A rational local energy for a cubic potential in three dimensions

(a) A particle in three dimensions has H = −∇² + V with V = r³ + 4r² − r/2 (ħ²/2m = 1). E₀ is its lowest energy with angular momentum ℓ = 1. Bound E₀ by Barta's inequality, with a polynomial factor in the positive function, and by a trial state.
(b) As in (a), with V = r³ + 4r² − 4r.
(c) As in (a), with V = r³ + 4r² − 9r.

Bounds are rounded outwards (lower ones down, upper ones up). Gaps and percentages come from the rounded numbers as printed.

(a) Writing ψ = rYf(r), with Y a spherical harmonic, makes f a radial function in 5 dimensions, with ∇²f = f″ + 4f′/r and weight r⁴.

If f > 0 and U = Hf/f, the energy of any gf is ∫f²(g′² + Ug²) with the same weight, so E₀ ≥ inf U.

Take f = φ = e^(−2r). Then
  f′/φ = −2
  ∇²f/φ = 4 − 8/r
  U = r³ + 4r² − r/2 − 4 + 8/r
  r(U − 33/4) = r⁴ + 4r³ − r²/2 − 49r/4 + 8 = r(r − 1)²(r + 6) + (21/2)(r − 73/84)² + 47/672 ≥ 0
so E₀ ≥ 33/4 = 8.25.

Take f = (1 − r + 7r²)φ with φ = e^(−4r). It is positive, as 7r² − r + 1 = 7(r − 1/14)² + 27/28. Then
  f′/φ = −28r² + 18r − 5
  ∇²f/φ = 112r² − 240r + 110 − 20/r
  U = (7r⁵ + 27r⁴ − 13r³/2 − 215r²/2 + 479r/2 − 110 + 20/r)/(1 − r + 7r²)
  r(7r² − r + 1)(U − 79/8) = 7r⁶ + 27r⁵ − 13r⁴/2 − 1413r³/8 + 1995r²/8 − 959r/8 + 20 = (r − 1)²[r(r − 1/2)²(7r + 48) + (459/4)(r − 247/612)² + 3047/3264] + 3/8 ≥ 0
so E₀ ≥ 79/8 = 9.875.

Upper bound. The mean energy of any trial state is at least E₀. The state f = e^(−a²r²/2) has ⟨rⁿ⁺²⟩/⟨rⁿ⟩ = (n + 5)/(2a²) and ⟨r⟩ = 8/(3√π·a), and kinetic energy 5a²/2. So ⟨H⟩ = 5a²/2 + 8/(√π·a³) + 10/a² − 4/(3√π·a), which has a minimum near a = 1.53, and a = 25/16 gives E₀ ≤ 3125/512 + 32768/(15625√π) + 512/125 − 64/(75√π) < 10.902.

So 9.875 ≤ E₀ ≤ 10.902, a gap of 9.4% of the height above the bottom of the well (10.9). Numerically (uncertified) E₀ ≈ 10.8892. On the same scale the lower bounds 8.250 and 9.875 miss it by 24% and 9.3%, and the upper by 0.12%.

(b) Take f = φ = e^(−2r). Then
  f′/φ = −2
  ∇²f/φ = 4 − 8/r
  U = r³ + 4r² − 4r − 4 + 8/r
  r(U − 39/8) = r⁴ + 4r³ − 4r² − 71r/8 + 8 = r(r − 1)²(r + 6) + 7(r − 17/16)² + 25/256 ≥ 0
so E₀ ≥ 39/8 > 4.87.

Take f = (1 − 2r + 6r²)φ with φ = e^(−4r). It is positive, as 6r² − 2r + 1 = (r − 1)² + 5r². Then
  f′/φ = −24r² + 20r − 6
  ∇²f/φ = 96r² − 224r + 124 − 24/r
  U = (6r⁵ + 22r⁴ − 31r³ − 84r² + 220r − 124 + 24/r)/(1 − 2r + 6r²)
  r(6r² − 2r + 1)(U − 25/4) = 6r⁶ + 22r⁵ − 31r⁴ − 243r³/2 + 465r²/2 − 521r/4 + 24 = (r − 7/6)²[r(r − 1/2)²(6r + 42) + (256/3)(r − 9/20)² + 37r/90 + 432/1225] + 365r²/3528 + 326r/567 ≥ 0
so E₀ ≥ 25/4 = 6.25.

Upper bound, from the last function. Averaging over the normalized φ², ⟨rⁿ⁺¹⟩/⟨rⁿ⟩ = (n + 5)/8, so ⟨r⟩ = 5/8, ⟨r²⟩ = 15/32, ⟨r³⟩ = 105/256, ⟨r⁴⟩ = 105/256, ⟨r⁵⟩ = 945/2048, ⟨r⁶⟩ = 4725/8192 and ⟨r⁷⟩ = 51975/65536. Then
  norm = ⟨36r⁴ − 24r³ + 16r² − 4r + 1⟩ = 945/64 − 315/32 + 15/2 − 5/2 + 1 = 699/64
  kinetic = ⟨576r⁴ − 960r³ + 688r² − 240r + 36⟩ = 945/4 − 1575/4 + 645/2 − 150 + 36 = 51
  potential = ⟨36r⁷ + 120r⁶ − 224r⁵ + 156r⁴ − 79r³ + 20r² − 4r⟩ = 467775/16384 + 70875/1024 − 6615/64 + 4095/64 − 8295/256 + 75/8 − 5/2 = 538415/16384
and E₀ ≤ (51 + 538415/16384)/(699/64) < 7.68.

So 6.25 ≤ E₀ ≤ 7.68, a gap of 17% of the height above the bottom of the well (8.22). Numerically (uncertified) E₀ ≈ 7.321. On the same scale the lower bounds 4.87 and 6.25 miss it by 30% and 13%, and the upper by 4.4%.

(c) Take f = φ = e^(−2r). Then
  f′/φ = −2
  ∇²f/φ = 4 − 8/r
  U = r³ + 4r² − 9r − 4 + 8/r
  r(U + 3/4) = r⁴ + 4r³ − 9r² − 13r/4 + 8 = r(r − 5/4)²(r + 13/2) + (91/16)(r − 33/28)² + 179/1792 ≥ 0
so E₀ ≥ −3/4 = −0.75.

Take f = (1 − 2r + 9r²/2)φ with φ = e^(−7r/2). It is positive, as 9r²/2 − 2r + 1 = (r − 1)² + 7r²/2. Then
  f′/φ = −63r²/4 + 16r − 11/2
  ∇²f/φ = 441r²/8 − 301r/2 + 397/4 − 22/r
  U = (9r⁵/2 + 16r⁴ − 95r³/2 − 265r²/8 + 283r/2 − 397/4 + 22/r)/(1 − 2r + 9r²/2)
  r(9r² − 4r + 2)(U − 1/2) = 9r⁶ + 32r⁵ − 95r⁴ − 283r³/4 + 285r² − 399r/2 + 44 = (r − 1/2)²[(r − 4/3)²(9r² + 65r + 829/12) + 32(r − 823/768)² + 13837/55296] + 2(r − 43/32)² + 223/512 ≥ 0
so E₀ ≥ 1/2 = 0.5.

Upper bound. The mean energy of any trial state is at least E₀. The state f = e^(−a²r²/2) has ⟨rⁿ⁺²⟩/⟨rⁿ⟩ = (n + 5)/(2a²) and ⟨r⟩ = 8/(3√π·a), and kinetic energy 5a²/2. So ⟨H⟩ = 5a²/2 + 8/(√π·a³) + 10/a² − 24/(√π·a), which has a minimum near a = 1.28, and a = 5/4 gives E₀ ≤ 125/32 + 512/(125√π) + 32/5 − 96/(5√π) < 1.79.

So 0.50 ≤ E₀ ≤ 1.79, a gap of 22% of the height above the bottom of the well (5.85). Numerically (uncertified) E₀ ≈ 1.702. On the same scale the lower bounds −0.75 and 0.50 miss it by 42% and 21%, and the upper by 1.5%.